Choosing moments to bound the energy of a 12-site piece of the triangular lattice in the Hubbard model

The sites, with one orbital each, lie on a triangular grid:

   1   2   3   4
 5       6       7
   8   9  10  11
        12

The 16 nearest-neighbour bonds are 1–2–3–4, 8–9–10–11, 1–5, 2–6, 3–6, 4–7, 5–8, 6–9, 6–10, 7–11, 9–12 and 10–12. The Hamiltonian is H = −t Σ hᵢⱼ + U Σ nᵢ↑nᵢ↓, where hᵢⱼ = Σσ (c†ᵢσ cⱼσ + h.c.) hops along a bond. Here t = 1 and U = 8, so energies are in units of t.

E₀ is the lowest energy of this finite lattice model with 12 electrons. Which of 11 families of constraints raise a lower bound on it most cheaply?

Bounds are rounded outwards (lower ones down, upper ones up), and in the table of candidates, shares between 1.5% and 2% are rounded down. Unless stated otherwise, gaps and percentages come from the printed numbers.

The one-electron levels are −3.096, −1.936, −1.618, −1.267, −0.618, 0, 0.618, 0.873, 1.246, 1.618, 2 and 2.180, so 12 free electrons close a shell below a gap of 0.618, at a total of −17.07. With the interaction, the best determinant found, which breaks spin symmetry with |n↑ − n↓| up to 0.94, gives E₀ ≤ −3.438, and a Lanczos vector of spin 0 over 853,776 determinants gives E₀ ≤ −4.538. Their difference, 1.100, serves as the correlation energy.

A ground state makes the matrix ⟨A†B⟩ positive semidefinite for A, B in any list of operators, and has ⟨A†(Σnᵢ − 12)⟩ = 0, so the least ⟨H⟩ under these conditions is a lower bound. The first list has 1, cᵢσ, nᵢ, nᵢ↑nᵢ↓, cᵢ↑cᵢ↓, the spins Sᵢ and their adjoints. Averaging over spin rotations and the symmetry (1↔4, 2↔3, 5↔7, 8↔11, 9↔10) leaves 261 unknown moments, and the bound is −16.660. No state has the optimal moments found. They make site 5 empty, single and double with probabilities p₀ = 0.000, p₁ = 1.000 and p₂ = 0.000, for which Cauchy–Schwarz limits √(⟨h₁₅⟩² + ⟨h₅₈⟩²) to √(8p₁)(√p₀ + √p₂) = 0.00, yet they have √(1.233² + 1.368²) = 1.84.

At site 2 the equations of motion are
  [c₂↑, H] = −c₁↑ − c₃↑ − c₆↑ + 8n₂↓c₂↑,
  [n₂↓c₂↑, H] = 8n₂↓c₂↑ − (n₂↓c₁↑ − S⁻₂c₁↓ + c†₁↓c₂↑c₂↓) − (n₂↓c₃↑ − S⁻₂c₃↓ + c†₃↓c₂↑c₂↓) − (n₂↓c₆↑ − S⁻₂c₆↓ + c†₆↓c₂↑c₂↓).
They suggest some of these 11 candidates, each taken together with adjoints, spin-rotated images and i ↔ j:
- Hubbard operators: nᵢ↓cᵢ↑ on the 12 sites
- bond hops: c†ᵢσ cⱼσ′ on the 16 bonds
- bond pairs: cᵢσ cⱼσ′ on the 16 bonds
- spin-dressed electrons: Sᶻᵢcⱼ↑ + S⁻ᵢcⱼ↓ on the 16 bonds
- pair-dressed holes: c†ⱼ↓cᵢ↑cᵢ↓ on the 16 bonds
- spin twists: Sᵢ×Sⱼ on the 16 bonds
- distant spin dressings: Sᶻᵢcₖ↑ + S⁻ᵢcₖ↓ on the 21 pairs i, k two bonds apart
- distant pair dressings: c†ₖ↓cᵢ↑cᵢ↓ on the 21 pairs i, k two bonds apart
- two-site density matrices: ρ ⪰ 0 on the 16 bonds
- three-site density matrices: ρ ⪰ 0 on the 25 connected triples
- stationarity conditions: ⟨[H, A†B]⟩ = 0, true of any eigenstate, for A and B of the form cᵢ↑ or nᵢ↓cᵢ↑

Each round tries every candidate left. The table gives the share of the remaining gap that it closes, and in brackets the moments that it adds. Of those that close at least 2% and a third of the round's largest share, the best per added moment is kept. A row ends when its family is kept, and too large means over 3500 moments. Nothing tried in round 6 reaches 2%, so we stop there. Figures for sets whose bounds aren't printed use unrounded values.

candidate | round 1 | round 2 | round 3 | round 4 | round 5 | round 6
Hubbard operators | 84% (103) | 73% (78)
bond hops | 82% (488) | 69% (472) | 8% (472) | 10% (427) | 4% (517) | 1% (444)
bond pairs | 64% (226) | 45% (210) | 0.2% (210) | 0% (193) | 0% (193) | 0% (193)
spin-dressed electrons | 0% (418) | 33% (393) | 61% (544)
pair-dressed holes | 52% (395) | 19% (379) | 7% (539) | 3% (897) | 3% (897) | too large
spin twists | 0% (64) | 26% (64) | 0.2% (64) | 21% (64)
distant spin dressings | 0% (646) | 21% (646) | 14% (805) | 44% (1322) | 29% (1322)
distant pair dressings | 3% (608) | 10% (608) | 1% (796) | 1% (1302) | 1.6% (1302) | too large
two-site density matrices | 43% (25)
three-site density matrices | 83% (932) | 70% (907) | 30% (874) | 27% (726) | 10% (709) | 1.7% (665)
stationarity conditions | 0% (129) | 1.7% (122) | 0.2% (95) | 0.4% (95) | 0.4% (95) | 0.4% (95)

round | added | moments | largest block | seconds for the kept set | E₀ ≥ | gap/correlation energy
1 | two-site density matrices | 286 | 14 | 0.1 | −11.476 | 631%
2 | Hubbard operators | 364 | 14 | 0.1 | −6.444 | 173%
3 | spin-dressed electrons | 908 | 30 | 0.5 | −5.279 | 67%
4 | spin twists | 972 | 30 | 0.6 | −5.123 | 53%
5 | distant spin dressings | 2294 | 52 | 6.4 | −4.951 | 38%

The spin-dressed electrons work together with the two-site density matrices: they raise the bound by under 0.001 in round 1, but by 2.292 in round 2. Once the Hubbard operators are in, the gain from three-site density matrices falls from 4.825 to 0.568. Leaving one family out of the final set multiplies its gap by 1.00 (two-site density matrices), 10 (Hubbard operators), 4.0 (spin-dressed electrons), 1.01 (spin twists) and 1.42 (distant spin dressings).

Here are some uncertified moments of the optima found, beside the symmetry-averaged trial state's. Some spin correlations are left out.

moment | round 1 | round 2 | round 5 | trial state
⟨n₁⟩ | 1.000 | 1.001 | 1.002 | 1.001
⟨n₂⟩ | 1.000 | 1.000 | 1.002 | 1.001
⟨n₅⟩ | 1.000 | 1.000 | 1.000 | 1.001
⟨n₆⟩ | 0.999 | 1.000 | 0.986 | 0.984
⟨n₈⟩ | 1.000 | 1.002 | 1.002 | 1.002
⟨n₁↑n₁↓⟩ | 0.052 | 0.041 | 0.042 | 0.040
⟨n₂↑n₂↓⟩ | 0.052 | 0.052 | 0.050 | 0.045
⟨n₅↑n₅↓⟩ | 0.052 | 0.042 | 0.041 | 0.038
⟨n₆↑n₆↓⟩ | 0.051 | 0.059 | 0.053 | 0.048
⟨n₈↑n₈↓⟩ | 0.051 | 0.043 | 0.043 | 0.040
⟨h₁₂⟩ | 1.216 | 0.733 | 0.710 | 0.736
⟨h₁₅⟩ | 1.214 | 0.770 | 0.663 | 0.563
⟨h₂₃⟩ | 0.828 | 0.664 | 0.413 | 0.273
⟨h₂₆⟩ | 0.837 | 0.646 | 0.548 | 0.482
⟨h₅₈⟩ | 1.212 | 0.767 | 0.706 | 0.700
⟨S₁·S₂⟩ | – | – | −0.437 | −0.499
⟨S₁·S₅⟩ | – | – | −0.391 | −0.328
⟨S₂·S₃⟩ | – | – | −0.142 | −0.028
⟨S₂·S₆⟩ | – | – | −0.257 | −0.229

The mean occupations per one-electron orbital, each rounded on its own, are:

level | round 1 | round 2 | round 5 | trial state
−3.096 | 1.965 | 1.837 | 1.674 | 1.654
−1.936 | 1.964 | 1.704 | 1.580 | 1.504
−1.618 | 1.970 | 1.639 | 1.561 | 1.529
−1.267 | 1.989 | 1.543 | 1.490 | 1.423
−0.618 | 1.922 | 1.347 | 1.391 | 1.340
0.000 | 1.591 | 1.073 | 1.023 | 1.000
0.618 | 0.419 | 0.766 | 0.875 | 0.939
0.873 | 0.068 | 0.642 | 0.625 | 0.625
1.246 | 0.033 | 0.485 | 0.498 | 0.555
1.618 | 0.048 | 0.390 | 0.487 | 0.586
2.000 | 0.013 | 0.296 | 0.429 | 0.468
2.180 | 0.018 | 0.277 | 0.367 | 0.377

With the multipliers checked in interval arithmetic, the families kept give −4.951 ≤ E₀ ≤ −4.538. For other values of U, here is the bracket with the first list and Hubbard operators, and the share of it that one more family closes.

U | −8 | −2 | 1 | 2 | 4 | 16
E₀ ≤ | −52.900 | −24.027 | −14.161 | −11.631 | −7.947 | −2.366
E₀ ≥ | −54.489 | −24.587 | −14.414 | −12.445 | −9.650 | −3.730
bond hops | 0.4% | 0% | 0% | 1% | 4% | 5%
bond pairs | 0% | 0% | 0% | 0% | 0% | 0.3%
spin-dressed electrons | 14% | 29% | 59% | 55% | 55% | 68%
pair-dressed holes | 19% | 15% | 9% | 7% | 6% | 4%
spin twists | 0% | 0% | 0% | 0% | 0% | 0%
distant spin dressings | 2% | 17% | 42% | 29% | 18% | 8%
distant pair dressings | 4% | 11% | 12% | 5% | 2% | 0.1%
two-site density matrices | 0.3% | 0% | 0% | 0% | 0% | 2%
three-site density matrices | 30% | 13% | 10% | 13% | 19% | 42%
stationarity conditions | 1% | 0.3% | 0.1% | 0.1% | 0% | 0%